Bounds on the magnetization of the Kondo lattice model on the dimerized chain at n = 1/3

Spin-½ electrons move on an infinite one-dimensional lattice with sites A and B in each cell. Each site i also has a localized spin ½, labelled i′. Each cell's bonds, with the far end's cell offset in brackets, are of two types:
  α (strong): A–B, with t = 1
  β (weak): B–A(1), with t = 0.8
Each site has two bonds.

  H = −Σ_bonds t T_ij + Σ_sites J_K S_i·S_i′,

with T_ij = Σ_σ (c†_iσ c_jσ + h.c.), n_i = n_i↑ + n_i↓ and S_i the spin at i. Here J_K = 4. There are n = 1/3 electrons per site, or 2/3 per cell. Let m be twice the total Sᶻ per site, and e(m) the lowest energy per site at that m. How large can m be in a ground state, with and without a field term −b m?

Bounds are rounded outwards (lower ones down, upper ones up), the lines' intercepts down and trial values Φ up. Percentages come from the printed numbers, and the percentage of saturation is rounded up.

Lower bounds come from Anderson's argument. In a symmetry-averaged state equivalent terms have equal means, so one cell of H − μ Σ n_i − 2bSᶻ has the same mean as any cluster operator h with the same total coefficient for each type of term. That mean is at least the lowest level of h over all particle numbers. All sites are equivalent. The coefficients are optimized on the sites A0 B0 A1, and then on A0 B0 A1 B1, there with T_ij and S_i·S_j allowed on further pairs, in 0.4 s a point. Sites are named by position, so B1 is site B of cell 1. Upper bounds are from matrix-product states of bond dimension up to 56. The gap between the two is given relative to the energy 0.3314 that the lowest trial state gains over uncorrelated sites, filled at random so as to minimize just the on-site terms. These have energy −1.0000.

At m = 1/3, with sites numbered from 1 as listed, the coefficients on three sites, at μ = −3.5 and b = 0, round to
  h = −T_12 − 0.8 T_23 + 2.51 S_1·S_1′ + 3.42 S_2·S_2′ + 2.07 S_3·S_3′ + 2.07 n_1 + 3.34 n_2 + 1.59 n_3 + 0.04 Sᶻ_1 − 0.07 Sᶻ_2 + 0.03 Sᶻ_3 + 0.01 Sᶻ_1′ − 0.01 Sᶻ_2′.
With 0, 1, 2, … electrons the lowest levels are about −0.01, −0.495, −0.453, 0.55, 3.72, 7.68, 13.99. The proved minimum gives e ≥ [−0.4950 − 3.5 × 2/3]/2 ≥ −1.4142.

At m = 1, the coefficients on three sites, at μ = −2.07 and b = 1.72, round to
  h = −T_12 − 0.8 T_23 + 2.2 S_1·S_1′ + 4.08 S_2·S_2′ + 1.72 S_3·S_3′ + 1.09 n_1 + 2.25 n_2 + 0.8 n_3 − 1.91 Sᶻ_1 − 3.47 Sᶻ_2 − 1.5 Sᶻ_3 − 1.94 Sᶻ_1′ − 3.44 Sᶻ_2′ − 1.5 Sᶻ_3′.
The levels are about −3.44, −3.740, −3.68, −2.94, −1.63, 0.84, 4.84. The proved minimum gives e ≥ [−3.7403 − 2.07 × 2/3 + 1.72 × 2]/2 ≥ −0.8402. A separate certificate, not shown, has less rounded coefficients, and its own minimum over all particle numbers gives −0.8389.

The table's other lower bounds, including all those on 4 sites, come from separate certificates that are not shown. Unless stated otherwise, what follows uses the better lower bound in each row. Full polarization is m = 4/3. Each certificate holds at every m, as a line of slope b below e(m).
m | lower bound, 3 sites | lower bound, 4 sites | upper bound | gap | the better bound's line
0 | −1.4139 | −1.3603 | −1.3309 | 8.9% | −1.3603
1/3 | −1.4142 | −1.3601 | −1.3310 | 8.8% | −1.3605 + 0.001m
2/3 | −1.4038 | −1.3590 | −1.3314 | 8.3% | −1.951 + 0.888m
1 | −0.8389 | −0.8041 | −0.7738 | 9.1% | −2.5081 + 1.704m
4/3 | −0.2667 | −0.1977 | −0.1644 | 10% | –
At full polarization any large enough b will do, so no line is listed.

Without a field, no line may lie above a trial energy at the ground state's m. Here the state with m = 2/3 reaches −1.3314, so m ≤ (−1.3314 + 2.5081)/1.704 ≤ 0.70. That is 53% of saturation at most. By convexity and spin reversal e(0) is the minimum, so full polarization costs at least −0.1977 + 1.3314 = 1.1337 and at most −0.1644 + 1.3603 = 1.1959 per site. To beat the state with m = 1, saturation needs b ≥ (−0.1977 + 0.7738)/(1/3) ≥ 1.728.

In a field, m minimizes e − bm. A line a + sm and a trial value Φ of e − bm then require a + (s − b)m ≤ Φ.
  At b = 0.3 the state with m = 2/3 reaches −1.5314, so m ≥ (−1.5314 + 1.3605)/(0.001 − 0.3) ≥ 0.57 and m ≤ (−1.5314 + 2.5081)/(1.704 − 0.3) ≤ 0.70.
  At b = 0.7 the state with m = 2/3 reaches −1.7980, so m ≥ (−1.7980 + 1.3605)/(0.001 − 0.7) ≥ 0.62 and m ≤ (−1.7980 + 2.5081)/(1.704 − 0.7) ≤ 0.71.
  At b = 1 the state with m = 2/3 reaches −1.9980, so m ≥ (−1.9980 + 1.3605)/(0.001 − 1) ≥ 0.63 and m ≤ (−1.9980 + 2.5081)/(1.704 − 1) ≤ 0.73.
  At b = 1.4 the state with m = 2/3 reaches −2.2647, so m ≥ (−2.2647 + 1.3605)/(0.001 − 1.4) ≥ 0.64 and m ≤ (−2.2647 + 2.5081)/(1.704 − 1.4) ≤ 0.81.

Convexity also brackets the field that holds a given m between chords (lower limits under 0.01 are left out):
  m = 1/3: b ≤ (−1.3314 + 1.3601)/(1/3) ≤ 0.09
  m = 2/3: b ≤ (−0.7738 + 1.3590)/(1/3) ≤ 1.76
  m = 1: b ≥ (−0.8041 + 1.3314)/(1/3) ≥ 1.58 and b ≤ (−0.1644 + 0.8041)/(1/3) ≤ 1.92